Rydberg blockade on a 16-site patch of the maple-leaf lattice, at detuning Δ = 1

16 atoms sit on a triangular grid of spacing 1 (dots are empty):
 .   1   2   3
   4   5   6   7
 8   9   .   .
  10  11  12  13
 .  14  15  16
A radius of 1.3 blockades 29 pairs. No such pair may be doubly excited. In units of half the Rabi frequency, H = −Σ σˣᵢ − Δk on the allowed configurations, where k counts excited atoms and Δ = 1. Bound the lowest energy E₀.

Bounds, including those on Hψ/ψ, ⟨k⟩ and the cliques' levels, are rounded outwards (lower ones down, upper ones up). Widths come from the printed bounds.

Keeping the blockade only inside the cliques {1,4,5}, {2,3,6}, {7}, {8,9,10}, {11,14,15}, {12,13,16} enlarges the space, which can only lower the energy. Each clique is then a superatom whose drive grows as √size, with lowest level −(1 + √(1 + 4×3))/2 > −2.303 and −(1 + √(1 + 4×1))/2 > −1.619, so E₀ ≥ −5×2.303 − 1.619 = −13.134.

Off-diagonal elements are ≤ 0, so E₀ ≥ min Hψ/ψ for any ψ > 0 (Barta). The N(k) configurations with k excitations leave at most F(k) atoms free to be excited. Take ψ = 0.83ᵏ. Then Hψ/ψ (last column) is lowest for an excited set that leaves the most free:
k | N | such a set | its free atoms | F | −k/0.83 − k − 0.83F ≥
0 | 1 | {} | {1…16} | 16 | −13.28
1 | 16 | {7} | {1,2,4,5,8…16} | 13 | −13
2 | 91 | {2,7} | {4,8…16} | 10 | −12.71
3 | 223 | {2,4,7} | {10…16} | 7 | −12.43
4 | 226 | {2,4,7,10} | {12,13,15,16} | 4 | −12.14
5 | 72 | {2,4,7,10,13} | {15} | 1 | −11.86
6 | 1 | {2,4,7,10,13,15} | {} | 0 | −13.23
So this ψ gives E₀ ≥ −13.28. From above, ψ = 0.75ᵏ weights the rows by N×0.5625ᵏ ≈ 1, 9, 28.8, 39.7, 22.6, 4.05, 0.0317. The unrounded weights give ⟨k⟩ ≥ 2.819, so E₀ ≤ −(1 + 2/0.75)⟨k⟩ ≤ −10.33.

Now let ψ be any function of k. Barta gives E₀ ≥ −12.32 if every ratio r(k) = ψ(k+1)/ψ(k) has F(k)r(k) ≤ 12.32 − k − k/r(k−1). Rounding each down:
  r(0) = 12.32/16 → 0.77
  r(1) = (12.32 − 1 − 1/0.77)/13 → 0.77
  r(2) = (12.32 − 2 − 2/0.77)/10 → 0.772
  r(3) = (12.32 − 3 − 3/0.772)/7 → 0.776
  r(4) = (12.32 − 4 − 4/0.776)/4 → 0.791
  r(5) = (12.32 − 5 − 5/0.791)/1 → 0.998
and finally 12.32 − 6 − 6/0.998 ≈ 0.31 ≥ 0. This is a tridiagonal eigenproblem with squared off-diagonals (k+1)F(k) = 16, 26, 30, 28, 20, 6. Rayleigh's upper bound replaces F(k) by its mean (k+1)N(k+1)/N(k), giving 16, 2²×91/16 ≈ 22.8, 3²×223/91 ≈ 22.1, 4²×226/223 ≈ 16.2, 5²×72/226 ≈ 7.96, 6²×1/72 ≈ 0.500.

Or each excited atom brings its own factor:
atoms | neighbours | factor | true occupation ≈
7, 13 | 7: {3,6} | 0.94 | 0.42
1, 14 | 1: {2,4,5} | 0.68 | 0.28
3, 16 | 3: {2,6,7} | 0.68 | 0.14
8 | 8: {4,9,10} | 0.68 | 0.31
2, 15 | 2: {1,3,5,6} | 0.94 | 0.21
4, 10 | 4: {1,5,8,9} | 0.94 | 0.14
6, 12 | 6: {2,3,5,7} | 0.68 | 0.08
5, 11 | 5: {1,2,4,6,9} | 0.68 | 0.09
9 | 9: {4,5,8,10,11} | 0.68 | 0.11
Of the 630 configurations, none is worse than the first of these three:
  none excited, all free: −10×0.68 − 6×0.94 ≥ −12.440
  {2,4,7,10,13,15} excited, none free: −6 − 6/0.94 ≥ −12.383
  {3,5,8,11,16} excited, none free: −5 − 5/0.68 ≥ −12.353
So E₀ ≥ −12.440, against −13.28 with one factor.

Barta's and Rayleigh's bounds, each optimized separately, with parameters counted after symmetry and widths relative to the 4.6653 that driving provably gains below −6:
  ψ(k), from the two tridiagonal eigenvalues (6 parameters): [−12.3103, −10.3723], 42%
  a factor per excited atom (9 parameters): [−12.3935, −10.5638], 39%
  × a function of k (14 parameters): [−11.8581, −10.5744], 28%
  × a factor per free atom (22 parameters, 0.1 s): [−10.9642, −10.6528], 6.7%
  × pair factors at distance 2 in the blockade graph (31 parameters, 0.1 s): [−10.8577, −10.6541], 4.4%
  eigenvector (all 630 configurations): [−10.6654, −10.6653]

Elsewhere ψ(k) gives [−3.45, −3.25] at Δ = −4, [−9.25, −7.88] at Δ = 0, [−16.15, −13.71] at Δ = 2 and [−120.31, −120.02] at Δ = 20. For large Δ the ends approach −6Δ − 6/Δ and −6Δ − 0.500/Δ.